Spin-polarized electrons in the n = 0 Landau level at ν = 1/3 with Coulomb repulsion: bounds in the thermodynamic limit

Spin-polarized electrons are restricted to the n = 0 Landau level of the infinite plane, at filling ν = 1/3. In units of the magnetic length ℓ and e²/ℓ, the potential's Fourier transform is 2πf(q)/q with f = 1, the level's form factor is F(q) exp(−q²/4) with F = 1, and a uniform background cancels the q = 0 term. Bound e, the least energy per particle of a translation-invariant state.

Bounds are rounded outwards (lower ones down, upper ones up). Gaps come from the printed numbers.

A full level has the exchange energy −X, with X = ½∫ f F² exp(−q²/2) dq ≈ 0.62666 (rounded up), and uniform Hartree–Fock has e₀ = −νX ≈ −0.2089. Fourier components b_G of the local filling add Σ b_G² U(G)/(2ν), where U is the direct minus the exchange potential. These periodic states (the crystals are triangular), averaged over translations, bound e from above. Each shows its first shells with |b_G| > 0.002, with U at the unrounded G, and r collects the other shells and the rounding.
Stripes of wave number 1.45, G ≈ 1.45, 2.90, 5.80: e₀ + (3/2)·[2·0.276²·(−0.552) + 2·0.138²·(−0.370) + 2·0.069²·(−0.175) + r] ≤ −0.360, with r ≈ −0.001.
Electron crystal, G ≈ 1.56, 2.69, 3.11: e₀ + (3/2)·[6·0.182²·(−0.557) + 6·0.055²·(−0.400) + 6·0.029²·(−0.343) + r] ≤ −0.3884, with r ≈ −2×10⁻⁵.
Two-electron bubbles, G ≈ 1.10, 1.90, 2.20: e₀ + (3/2)·[6·0.172²·(−0.451) + 6·0.013²·(−0.530) + 6·0.021²·(−0.483) + r] ≤ −0.352, with r ≈ −0.014.
Three-electron bubbles, G ≈ 0.90, 1.56, 1.80: e₀ + (3/2)·[6·0.170²·(−0.291) + 6·0.006²·(−0.557) + 6·0.027²·(−0.543) + r] ≤ −0.311, with r ≈ −0.0154.

The pair projector on relative angular momentum m has the Fourier transform 4π L_m(q²) exp(−q²/2), with Laguerre's L_m. A positive-definite interaction costs at least its Hartree energy less its self-energy, which for that projector is ν − (−1)^m per particle. Pairs with even m don't occur, so their energies can be changed freely, and the others can be lowered. So add any pair energies w_m with w_m ≤ 0 for odd m and P(q) = f F² + 2q Σ w_m L_m(q²) ≥ 0 for q ≥ 0. Then e ≥ −X − (2/3) Σ_even w_m + (4/3) Σ_odd w_m.
With w₀, …, w₂ = −0.384, −0.048, 0, Σ w_m L_m(x) = −0.432 + 0.048 x, at x = q². An exact root count shows P ≥ 0, with a local minimum of 0.0023 at q ≈ 1.73. So e ≥ −0.62666 + (−2/3)·(−0.384) + (4/3)·(−0.048) ≥ −0.4347.
With w₀, …, w₄ = −0.426, −0.066, −0.011, 0, 0.002, Σ w_m L_m(x) = −0.501 + 0.08 x + 0.001 x²/2! − 0.008 x³/3! + 0.002 x⁴/4!, at x = q². An exact root count shows P ≥ 0, with local minima of 0.0024 at q ≈ 1.59 and 0.0051 at q ≈ 3.02. So e ≥ −0.62666 + (−2/3)·(−0.435) + (4/3)·(−0.066) ≥ −0.4247.

The table gives the best such bound, with w_m to six places, as more m are used, so its rows are separate certificates that can beat the more coarsely rounded working above. It also describes the dual optimum (uncertified): the rings where P = 0, which carry all its structure factor, and its pairs per particle in each channel, which would be 2/3 without correlations.
m ≤ | e ≥ | gap | first rings, q | pairs, m = 1, 3, … | time
0 | −0.6267 | 133% | – | – | 0.2 s
2 | −0.4343 | 26% | 1.73 | 0 | 0.1 s
4 | −0.4242 | 20% | 1.59, 3.08 | 0, 6×10⁻⁶ | 0.1 s
6 | −0.4242 | 20% | 1.59, 3.08 | 0, 6×10⁻⁶, 3.20 | 0.3 s
8 | −0.4242 | 20% | 1.59, 3.08 | 0, 1×10⁻⁵, 3.20, 0.45 | 0.2 s
12 | −0.4232 | 19% | 1.57, 2.63, 3.21 | 0, 0.14, 2.68, 0.23 | 0.3 s
20 | −0.4228 | 19% | 1.55, 2.24, 2.87 | 0, 0.19, 2.47, 0.45 | 0.4 s
32 | −0.4227 | 19% | 1.55, 2.13, 2.58 | 0, 0.20, 2.42, 0.51 | 1 s
So −0.4227 ≤ e ≤ −0.3884, with the lower bound from the row m ≤ 32, whose own certificate isn't printed. Gaps are shares of e₀ − (−0.3884) = 0.1795, and include the trial state's error.

Other fillings, with m ≤ 20:
ν | e ≥ | e ≤ | best state tried
1/6 | −0.3097 | −0.2985 | electron crystal
1/4 | −0.3728 | −0.3511 | electron crystal
2/5 | −0.4559 | −0.4121 | electron crystal
1/2 | −0.4974 | −0.4433 | electron crystal